Weighted clusters for a compass-type model on a six-coordinated trigonal net, K = (1, 1)

Spins 1/2 with Pauli matrices σ = (X, Y, Z) sit on an infinite six-coordinated trigonal net. Its 3D cell has six sites (A1 to A6), and A2(0,1,0) is A2 shifted by (0,1,0) cells. Each cell's 18 bonds form two symmetry classes:
class 1, K₁ = 1: x-bonds A1–A2(0,1,0), A1–A3(1,0,0), A2–A4, A3–A5, A4–A6(1,0,0), A5–A6(0,1,0); y-bonds A1–A2, A1–A3, A2–A4(0,0,−1), A3–A5(0,0,−1), A4–A6, A5–A6 (making a connected net)
class 2, K₂ = 1: z-bonds A1–A4(0,1,−1), A1–A5, A2–A3(1,0,0), A2–A6, A3–A6(0,1,−1), A4–A5(1,0,0) (making chains)
H = Σ K σᵞᵢσᵞⱼ counts each bond once. Here γ is the bond's own axis. Bound the ground-state energy per site, e.

Bounds are rounded outwards (lower ones down, upper ones up). Gaps and percentages come from the printed numbers.

Let k₁, k₂ be the means of ⟨σᵞσᵞ⟩ over each class. Then e = 2k₁ + k₂. A symmetry that permutes the bonds' axes permutes X, Y and Z with them, by a rotation that includes time reversal if the permutation is odd. A site's half of its bonds splits by axis into anticommuting sums, with norms (1, 1, 1) at A1. Their squares add, so e ≥ −√(1² + 1² + 1²) ≥ −1.7321.

Any state bounds e from above. These repeat a unit along the given cell vectors, perhaps with commuting or disjoint gates on top, so that interval arithmetic can evaluate them on the infinite lattice.
optimized unit | repeated by | e ≤
six unentangled spins | (1,0,0) (0,1,0) (0,0,1) | −1 + 10⁻⁶
six spins with 18 commuting gates exp(−iθSᶻSᶻ), one a bond, in local axes | (1,0,0) (0,1,0) (0,0,1) | −1.2286
one 12-site cluster | (1,1,0) (1,0,−1) (0,1,−1) | −1.1468
one 12-site cluster joined by four 3-site gates | (1,1,0) (1,0,−1) (0,1,−1) | −1.2264

For Anderson's cluster bound, spread one cell's total couplings, 12 for k₁ and 6 for k₂, over the matching terms in a cluster, to make an operator W. Averaged over its symmetry copies, ⟨W⟩ = 6e in the ground state, so e ≥ λ/6 for its lowest eigenvalue λ. The weights can be tuned, and other terms added with weights that cancel over equivalent places, since neither changes that average. These are five of 46 clusters tried with tuned weights, each the best trade-off of bound and simplicity in its size range, except V, picked as a weaker contrast:
I, A1 with four of its six neighbours: A1, A5, A4(0,1,−1), A3, A2(0,1,0)
II, a triangle with four of its twelve neighbours: A1, A2(0,1,0), A4(0,1,−1), A5, A5(1,1,−1), A3, A6(1,1,−1)
III, a class-1 bond with seven of its nine neighbours: A1, A2(0,1,0), A4(0,1,−1), A6(0,1,0), A5, A3, A4(0,1,0), A3(1,1,0), A1(0,1,0)
IV, a class-1 bond with its nine neighbours: A1, A2(0,1,0), A4(0,1,−1), A6(0,1,0), A5, A3, A4(0,1,0), A3(1,0,0), A2, A3(1,1,0), A1(0,1,0)
V, a class-2 bond with seven of its nine neighbours and two further sites: A1, A4(0,1,−1), A2(0,1,0), A3, A6(1,1,−1), A3(1,0,0), A6(0,1,−1), A5, A5(1,1,−1), A5(0,0,−1), A5(1,0,−1)

The table has certified lower bounds on e, with the number of free weights in brackets. The gap is from a row's best bound to the best trial state's energy, relative to that energy's magnitude, 1.2286.
cluster | sites | bonds by class | equal weights | tuned weights | added pair terms | added four-site terms | gap | seconds
I | 5 | 4+2 | −1.6507 | −1.6009 (1) | −1.6009 (4) | none free | 30% | <0.1
II | 7 | 6+3 | −1.6112 | −1.5555 (3) | −1.5555 (14) | −1.5503 (64) | 26% | 0.6
III | 9 | 9+4 | −1.5911 | −1.4982 (11) | −1.4819 (70) | not run | 21% | 3
IV | 11 | 11+5 | −1.5680 | −1.4792 (14) | −1.4576 (105) | not run | 19% | 17
V | 11 | 12+5 | −1.5293 | −1.4899 (7) | −1.4676 (38) | not run | 19% | 7
On IV, tuned weights close 26% of the gap from −1.5680 and added pair terms 6.4%.

Number the sites of IV from 1 to 11. Each row's terms share its weight evenly.
for | terms | equal weight | mean in a ground state of that W | tuned weight
k₁ | 1–2 | 12/11 | −0.387 | 2.7
k₁ | 1–6 | 12/11 | −0.405 | 1.1
k₁ | 1–8 | 12/11 | −0.389 | 0.9
k₁ | 1–9 | 12/11 | −0.383 | 1.1
k₁ | 2–3 | 12/11 | −0.469 | 1.6
k₁ | 2–7 | 12/11 | −0.561 | 1.2
k₁ | 2–11 | 12/11 | −0.410 | 1.2
k₁ | 4–5 | 12/11 | −0.703 | 0.5
k₁ | 4–7 | 12/11 | −0.512 | 0.8
k₁ | 5–6 | 12/11 | −0.775 | 0.5
k₁ | 10–11 | 12/11 | −0.778 | 0.4
k₂ | 1–3 | 1.2 | −0.589 | 1.5
k₂ | 1–5 | 1.2 | −0.407 | 1.2
k₂ | 2–4 | 1.2 | −0.384 | 1.6
k₂ | 2–10 | 1.2 | −0.412 | 1.3
k₂ | 8–9 | 1.2 | −0.800 | 0.4
Equal weights let k₁ be −0.778 on 10–11 but −0.383 on the equivalent 1–9. Tuning gives these two terms the weights 0.40 and 1.1, and both means become −0.496 in a mixture of the tuned W's lowest states. With these rounded weights, interval Cholesky factorization proves W ≥ −8.8773, so e ≥ −1.4796. The table's −1.4792 comes from a separate certificate, with the weights tuned to seven decimals.

That optimum still tells apart operators that the lattice makes equivalent. Added terms equalize the set below, the best of up to four tried, using four of the 91 further free weights.
added terms | mean beforehand | weight
X₁X₇ | 0.482 | 0
X₂X₈ | 0.459 | −0.51
Y₃Y₁₁ | 0.621 | 0.53
X₄X₆ | 0.329 | −0.34
Y₆Y₉ | 0.698 | 0.32
The 16 earlier weights are now 2.64, 0.99, 0.42, 1.03, 2.1, 1.34, 1.77, 0.52, 0.95, 0.02, 0.22, 1.18, 0.76, 2.26, 1.52, 0.28. With this rounding, W ≥ −8.7544, so e ≥ −1.4591, a gain of 0.0205. The table's −1.4576 comes from a separate certificate, with all 105 free weights tuned to seven decimals.

The best lower bound is the table's entry for IV with added pair terms, whose certificate isn't printed. So −1.4576 ≤ e ≤ −1.2286, which is 0.2286 to 0.4576 below the unentangled state's −1. Diagonalizing 12 sites with periods (1,1,0) (1,0,−1) (0,1,−1) gives an uncertified −1.3300.
uncertified mean | optimum of cluster IV | best trial state | difference × coefficient in e
k₁ | −0.4768 | −0.5096 | −0.0656
k₂ | −0.5040 | −0.2094 | 0.2946
The last column adds up to 0.2290, which is cluster IV's gap.

Retuning cluster IV, without added terms, at other values of K₂ gives these bounds, beside its uncertified means:
K₂ | e ≥ | k₁ | k₂
0.25 | −1.2652 | −0.62 | −0.10
0.5 | −1.3051 | −0.60 | −0.22
0.75 | −1.3754 | −0.56 | −0.35
1.25 | −1.6194 | −0.41 | −0.63
1.5 | −1.7929 | −0.34 | −0.75
2 | −2.2032 | −0.23 | −0.87
Used as a trial state at another K₂, the original ground state has energy e + (k₂)(K₂ − 1), which can't be below that row's bound. Since e ≤ −1.2286, K₂ = 2 gives k₂ ≥ (−2.2032 + 1.2286)/1 ≥ −0.975 and K₂ = 0.25 gives k₂ ≤ (−1.2652 + 1.2286)/(−0.75) ≤ 0.049.